Certifying the spin gap of a nine-site piece of the triangular lattice in the extended Hubbard model

The sites, with one orbital each, lie on a triangular grid:

   1       2
 3   4   5   6   7
       8   9

The 13 nearest-neighbour bonds are 3–4–5–6–7, 8–9, 1–3, 1–4, 2–5, 2–6, 4–8, 5–8, 5–9 and 6–9. The Hamiltonian is H = −t Σ hᵢⱼ + U Σ nᵢ↑nᵢ↓ + V Σ (nᵢ − 1)(nⱼ − 1), where hᵢⱼ = Σσ (c†ᵢσ cⱼσ + h.c.) hops along a bond. Here t = 1, U = 2 and V = 1 on the bonds, so energies are in units of t.

For eight electrons in this finite lattice model, E(S) is the lowest energy with total spin S. Which spin lies lowest, and by how much?

Bounds are rounded outwards (lower ones down, upper ones up). Gaps and percentages come from the rounded numbers.

The one-electron levels are −3.3659, −1.9877, −0.8775, −0.1982, 0.3786, 1, 1.2873, 1.7634 and 2, so eight free electrons close a shell below a gap of 0.5768. Site by site, the frontier orbitals are (0.03, −0.65, 0.03, −0.02, −0.25, 0.12, 0.61, 0.19, 0.31) at −0.1982 and (0.27, −0.09, 0.27, −0.38, −0.14, 0.17, −0.45, −0.27, 0.61) at 0.3786. The table has the first four of the five possible spins.

S | multiplets | free electrons | E(S) ≤ (Lanczos vector)
0 | 5,292 | −12.86 | −11.019
1 | 7,560 | −12.28 | −10.796
2 | 2,700 | −10.40 | −9.022
3 | 315 | −7.13 | −6.432

The trial states suggest Δ = E(1) − E(0) ≈ 0.223, but a positive lower bound on Δ needs a lower bound on E(1) above −11.019. We minimize ⟨H⟩ over moments for which ⟨A†B⟩ is a positive semidefinite matrix, and verify the dual solution in interval arithmetic. The sector enters as ⟨A†Z⟩ = 0 for Z = Σnᵢ − 8 and the total Sᶻ − S and S⁺, which annihilate a multiplet's top state. Moments are averaged over the symmetry (1↔3). Rung 0 draws A and B from 1, cᵢσ, nᵢ, nᵢ↑nᵢ↓, cᵢ↑cᵢ↓ and the spins Sᵢ, and each later rung adds a family, all together with adjoints, spin-rotated images and i ↔ j.

rung | added | moments | seconds | E(0) ≥ | E(1) ≥ | Δ ≥ | Δ ≤
0 | – | 218 and 398 | 0.2 | −13.291 | −12.905 | −1.886 | 2.495
1 | nᵢ↓cᵢ↑ on the 9 sites | 304 and 570 | 0.2 | −12.842 | −12.439 | −1.420 | 2.046
2 | c†c and cc on all 36 pairs (the D, Q and G conditions) | 1515 and 3804 | 32 | −11.100 | −10.843 | 0.176 | 0.304
3 | Sᶻᵢcⱼ↑ + S⁻ᵢcⱼ↓ on the 13 bonds | 1848 and 4497 | 45 | −11.100 | −10.843 | 0.176 | 0.304

Rung 2 is the first to prove Δ > 0, and the last bracket is 57% as wide as the expected gap. For the other spins, rung 1 without the condition on S⁺ gives E(S) ≥ −10.612 for all S ≥ 2. So the ground state is a singlet, and these bounds put every other spin at least 0.176 higher. The differences of each rung's two lower bounds, 0.403, 0.257 and 0.257 from rung 1 on, are only estimates. At rung 1, a rotation-invariant mixture with only ⟨S²⟩ ≥ 2 has 304 moments and gives E(1) ≥ −12.842, a loss of 0.403. Keeping Sᶻ = 1 but dropping the condition on S⁺ gives −12.439, with no loss at these digits.

Some uncertified moments at rung 3, beside the symmetry-averaged trial states', are:

moment | S = 0, optimum | S = 0, trial | S = 1, optimum | S = 1, trial
⟨Sᶻ₁⟩ | 0.000 | 0.000 | 0.042 | 0.041
⟨Sᶻ₂⟩ | 0.000 | 0.000 | 0.212 | 0.211
⟨Sᶻ₄⟩ | 0.000 | 0.000 | 0.085 | 0.087
⟨Sᶻ₅⟩ | 0.000 | 0.000 | 0.033 | 0.033
⟨Sᶻ₆⟩ | 0.000 | 0.000 | −0.025 | −0.023
⟨Sᶻ₇⟩ | 0.000 | 0.000 | 0.340 | 0.342
⟨Sᶻ₈⟩ | 0.000 | 0.000 | −0.00006 | −0.004
⟨Sᶻ₉⟩ | 0.000 | 0.000 | 0.270 | 0.273
⟨h₁₃⟩ | 1.490 | 1.501 | 1.580 | 1.591
⟨h₁₄⟩ | 1.004 | 1.014 | 0.853 | 0.853
⟨h₂₅⟩ | 1.284 | 1.317 | 0.863 | 0.861
⟨h₂₆⟩ | 0.905 | 0.900 | 1.120 | 1.131
⟨h₄₅⟩ | 0.756 | 0.760 | 0.725 | 0.731
⟨h₄₈⟩ | 0.804 | 0.806 | 1.022 | 1.030
⟨h₅₆⟩ | 0.620 | 0.614 | 0.668 | 0.671
⟨h₅₈⟩ | 0.731 | 0.727 | 1.008 | 1.018
electrons per orbital at −0.8775 | 1.937 | 1.942 | 1.924 | 1.933
electrons per orbital at −0.1982 | 1.712 | 1.746 | 1.011 | 1.010
electrons per orbital at 0.3786 | 0.248 | 0.224 | 0.996 | 0.998
electrons per orbital at 1.0000 | 0.018 | 0.010 | 0.018 | 0.014

For other values of V the first rungs give these lower bounds on Δ.

V | E(0) ≤ | E(1) ≤ | difference | rung 1 | rung 2
0 | −9.731 | −9.569 | 0.162 | −0.179 | 0.086
0.25 | −10.009 | −9.837 | 0.172 | −0.425 | 0.105
0.5 | −10.313 | −10.129 | 0.184 | −0.704 | 0.124
2 | −13.120 | −12.745 | 0.375 | −3.206 | 0.189